Is there a gap in a qubit chain with the moves 010 ↔ 100 and 011 ↔ 101?

Each site of an infinite chain has the states |0⟩, |1⟩, and H = Σhᵢ, where hᵢ acts on 3 consecutive sites as P₁ + P₂ + 2P₃, with orthogonal projectors on
P₁: |010⟩ − 2|100⟩
P₂: |011⟩ − 2|101⟩
P₃: |001⟩
Bound Δ, the infimum of the positive spectrum over all finite defects and domain walls between zero-energy states.

All bounds are rounded outwards (lower ones down, upper ones up). The percentage after “at least” comes from the printed bounds, and is rounded down.

The moves conserve the count N(1). Up to period 3, the repeating patterns on which no term acts are 0 and 1.

Upper bounds. H maps a finite defect in such patterns only to other shapes and positions of it, and any positive level among these is at least Δ (z is the Bloch phase per step, tried at ±1). A search of hundreds of defects for low levels gave these examples:
- …000 1 000… only hops, in steps of 1. On it 5H = 15 − 2z − 2z⁻¹. At z = 1 this is 11/5.
- …111 0 111… only hops, in steps of 1. On it 5H = 5 − 2z − 2z⁻¹. At z = 1 this is 1/5.

On 4 sites, h₁+h₂ splits the strings on which it acts into connected classes:
0001: 2
0010 0100 1000: [[11,−2,0], [−2,5,−2], [0,−2,4]]/5, characteristic polynomial 25x³ − 100x² + 111x − 32, eigenvalues 0.451, 1.22, 2.33
0011 0101 1001: [[11,−2,0], [−2,5,−2], [0,−2,14]]/5, characteristic polynomial 25x³ − 150x² + 271x − 134, eigenvalues 0.805, 2.30, 2.90
0110 1010 1100 (and 1 more with this spectrum): [[1,−2,0], [−2,5,−2], [0,−2,4]]/5, eigenvalues 0, 3/5, 7/5

On 5 sites, h₁+h₂+h₃ has these lowest classes:
00001: 2
00010 00100 01000 10000: [[11,−2,0,0], [−2,15,−2,0], [0,−2,5,−2], [0,0,−2,4]]/5, characteristic polynomial 25x⁴ − 175x³ + 407x² − 361x + 96, eigenvalues 0.462, 1.25, 2.06, 3.23
00110 01010 01100 10010 10100 11000: [[11,−2,0,0,0,0], [−2,6,−2,−2,0,0], [0,−2,5,0,−2,0], [0,−2,0,15,−2,0], [0,0,−2,−2,9,−2], [0,0,0,0,−2,4]]/5, characteristic polynomial 625x⁶ − 6250x⁵ + 24350x⁴ − 46900x³ + 46569x² − 22346x + 4032, eigenvalues 0.469, 0.719, 1.30, 1.95, …
00111 01011 01101 10011 10101 11001: [[11,−2,0,0,0,0], [−2,6,−2,−2,0,0], [0,−2,5,0,−2,0], [0,−2,0,15,−2,0], [0,0,−2,−2,9,−2], [0,0,0,0,−2,14]]/5, characteristic polynomial (25x² − 125x + 142)(25x⁴ − 175x³ + 417x² − 385x + 110), eigenvalues 0.517, 1.26, (25 − √57)/10, 2.33, …
01110 10110 11010 11100 (and 1 more with this spectrum): [[1,−2,0,0], [−2,5,−2,0], [0,−2,5,−2], [0,0,−2,4]]/5, characteristic polynomial x(x − 1)(25x² − 50x + 17), eigenvalues 0, (5 − 2√2)/5, 1, (5 + 2√2)/5

Lower bounds. Let εₘ be the least nonzero level of m consecutive terms with open ends. Terms more than 2 apart commute, so their products are ≥ 0, and ‖h‖ ≤ 2. Squaring the block and adding its translates, as Knabe did, then gives Δ ≥ (mεₘ − 2² × 2)/(m − 2), which no length below makes positive. A semidefinite program also finds a γ for which H² − γH splits into positive m-term pieces and positive distant products, so Δ ≥ γ.
m | largest matrix | εₘ ≥ | in the class of | unknowns in the program | γ | seconds
3 | 6 | 0.4343 | 01110 | 19 | 0.199999 | 0.05
4 | 10 | 0.3527 | 011110 | – | not run | 0.01
5 | 20 | 0.3071 | 0111110 | – | not run | 0.01
6 | 35 | 0.2792 | 01111110 | – | not run | 0.02
7 | 70 | 0.2608 | 011111110 | – | not run | 0.04
8 | 126 | 0.2482 | 0111111110 | – | not run | 0.08
9 | 252 | 0.2391 | 01111111110 | – | not run | 0.3

A short certificate, checked exactly, is M = (1/3){h₁,h₂} + (2/3){h₂,h₃} + {h₁,h₃} + ΣᵢΣ_P aᵢ(P) g(P) Pᵢ ≥ 0, where h = Σg(P) P:
projector | g | a₁, a₂, a₃ | g − Σa
P₁ | 1 | 1/4, 1/4, 3/10 | 1/5
P₂ | 1 | 2/15, 2/5, 4/15 | 1/5
P₃ | 2 | 1/2, 1, 3/10 | 1/5
The anticommutators have total weight 1 at each distance up to 2, as in H², and farther terms commute and have products ≥ 0. So the translates of M add up to at most H² − (1/5)H, and Δ ≥ 1/5. On each class of connected states on which a term acts, M is
00001: 3/5
00010 00100 01000 10000: [[778,−452,32,0], [−452,1491,−182,16], [32,−182,107,−62], [0,16,−62,60]]/300, eigenvalues 0.0358, 0.436, 1.88, 5.77
00011 00101 01001 10001: [[776,−448,32,0], [−448,1483,−342,16], [32,−342,1167,−542], [0,16,−542,1200]]/300, eigenvalues 1.63, 2.20, 5.03, 6.56
00110 01010 01100 10010 10100 11000: [[404,−152,32,16,0,0], [−152,249,−148,−190,96,0], [32,−148,176,96,−216,16], [16,−190,96,1254,−404,32], [0,96,−216,−404,599,−126], [0,0,16,32,−126,60]]/300, eigenvalues 0.00492, 0.127, 0.622, 1.57, …
00111 01011 01101 10011 10101 11001: [[404,−152,32,16,0,0], [−152,247,−144,−190,96,0], [32,−144,168,96,−216,16], [16,−190,96,1252,−400,32], [0,96,−216,−400,591,−286], [0,0,16,32,−286,880]]/300, eigenvalues 0.0169, 0.518, 1.26, 1.69, …
01110 10110 11010 11100: [[4,−12,8,0], [−12,44,−48,16], [8,−48,89,−50], [0,16,−50,36]]/150, eigenvalues 0, 0.00454, 0.184, 0.965
01111 10111 11011 11101: [[2,−6,4,0], [−6,22,−24,8], [4,−24,44,−24], [0,8,−24,16]]/75, characteristic polynomial x²(1125x² − 1260x + 184), eigenvalues 0 (×2), (42 − 2√211)/75, (42 + 2√211)/75

The certificate meets the last defect's level, so Δ = 1/5 exactly. The level ε₉ exceeds Δ by at least 19%.